Sums of squares for the bond-alternating XXZ chain

Each cell n ∈ ℤ has two spins ½, with Pauli matrices (Xₙ, Yₙ, Zₙ) and (X′ₙ, Y′ₙ, Z′ₙ), and

H = Σₙ [XₙX′ₙ + YₙY′ₙ + ZₙZ′ₙ + 0.25 (X′ₙXₙ₊₁ + Y′ₙYₙ₊₁) + Z′ₙZₙ₊₁].

Bound the ground-state energy per cell, e, by writing H as a constant plus squares.

Bounds are rounded outwards (lower ones down, upper ones up). Gaps come from the printed numbers.

Term by term, e ≥ −4.5. Anticommuting terms do better: (Z₁Z′₁ + 0.25X′₁X₂)² = 1.0625, (Y₁Y′₁ + Z′₁Z₂)² = 2 and (X₁X′₁ + 0.25Y′₁Y₂)² = 1.0625, so e ≥ −√1.0625 − √2 − √1.0625 ≥ −3.476.

A square A†A has a nonnegative mean, and a Pauli string's lies in [−1, 1]. Write ≃ for equality once summed over translates.
A = 6 + 6Z₁Z′₁ + X′₁X₂ + Y′₁Y₂ has A†A = 74 + 72Z₁Z′₁ + 12X′₁X₂ + 12Y′₁Y₂ − 2Z′₁Z₂.
B = 10 + 3X₁X′₁ + 6Y₁Y′₁ + X′₁X₂ + 5Z′₁Z₂ has B†B = 171 + 60X₁X′₁ + 120Y₁Y′₁ − 36Z₁Z′₁ + 20X′₁X₂ − 10Y′₁Y₂ + 100Z′₁Z₂ + 6X₁X₂.
C = 11 + 10X₁X′₁ − X′₁X₂ + 2Y′₁Y₂ + 5Z′₁Z₂ has C†C = 251 + 220X₁X′₁ − 42X′₁X₂ + 54Y′₁Y₂ + 114Z′₁Z₂ − 20X₁X₂.
The summand of H is then ≃ 0.0165 A†A + 0.00762 B†B + 0.00238 C†C − 3.1214 + 0.0192 X₁X′₁ + 0.0856 Y₁Y′₁ + 0.08632 Z₁Z′₁ − 0.00044 X′₁X₂ − 0.00032 Y′₁Y₂ − 0.00032 Z′₁Z₂ + 0.00188 X₁X₂, so e ≥ −3.31548, after subtracting the sizes of the leftover strings.

Matrix-product states of bond dimension χ give e ≤ −3.12499 (χ = 2) and −3.149 (χ = 4 to 32). From its unrounded means, the best has ⟨A†A⟩ = 1.3, ⟨B†B⟩ = 12.76 and ⟨C†C⟩ = 14.6. With their weights these contribute 0.021 + 0.097 + 0.035 = 0.153 to its excess of about 0.166 over −3.31548, and the leftover strings the rest. The best product state found has −2.000, which puts the correlation energy at about 1.149. Gaps to −3.149 below are fractions of that.

A semidefinite program finds the best squares built from all strings, of limited length, in a window of sites (ordered 1, 1′, 2, …), with leftover terms of H bounded by their size:

most factors | most sites spanned | window | strings | e ≥ | gap | time
1 | 1 | 4 | 13 | −4.5 | 118% | 0.02 s
1 | 1 | 12 | 37 | −4.5 | 118% | 0.02 s
2 | 2 | 4 | 40 | −3.292 | 12% | 0.02 s
2 | 2 | 10 | 112 | −3.163 | 1.2% | 0.09 s
2 | 3 | 6 | 100 | −3.189 | 3.5% | 0.07 s
3 | 3 | 4 | 112 | −3.292 | 12% | 0.04 s
3 | 3 | 6 | 208 | −3.183 | 3.0% | 0.3 s
2 | 3 | 10 | 184 | −3.162 | 1.1% | 0.6 s
3 | 3 | 8 | 304 | −3.161 | 1.0% | 2 s
3 | 4 | 6 | 397 | −3.183 | 3.0% | 0.8 s
4 | 4 | 6 | 640 | −3.183 | 3.0% | 3 s

So −3.161 ≤ e ≤ −3.149. The lower bound comes from the row (3, 3, 8), by a separate certificate that is not printed. The row (2, 2, 10) falls from −3.163 to −3.227 when the squares may not use Z′ₙ anywhere, −3.227 without Zₙ, −3.168 without XₙY′ₙ, −3.168 without YₙX′ₙ, −3.168 without X′ₙ, −3.168 without Y′ₙ, −3.168 without Yₙ and −3.168 without Xₙ. Other strings, which it uses no more than these, were not tested.

uncertified mean | best row's optimum | trial state
XₙX′ₙ | −0.911 | −0.925
YₙY′ₙ | −0.911 | −0.925
ZₙZ′ₙ | −0.985 | −0.987
X′ₙXₙ₊₁ | −0.100 | −0.092
Y′ₙYₙ₊₁ | −0.100 | −0.092
Z′ₙZₙ₊₁ | −0.303 | −0.268
XₙXₙ₊₁ | 0.068 | 0.066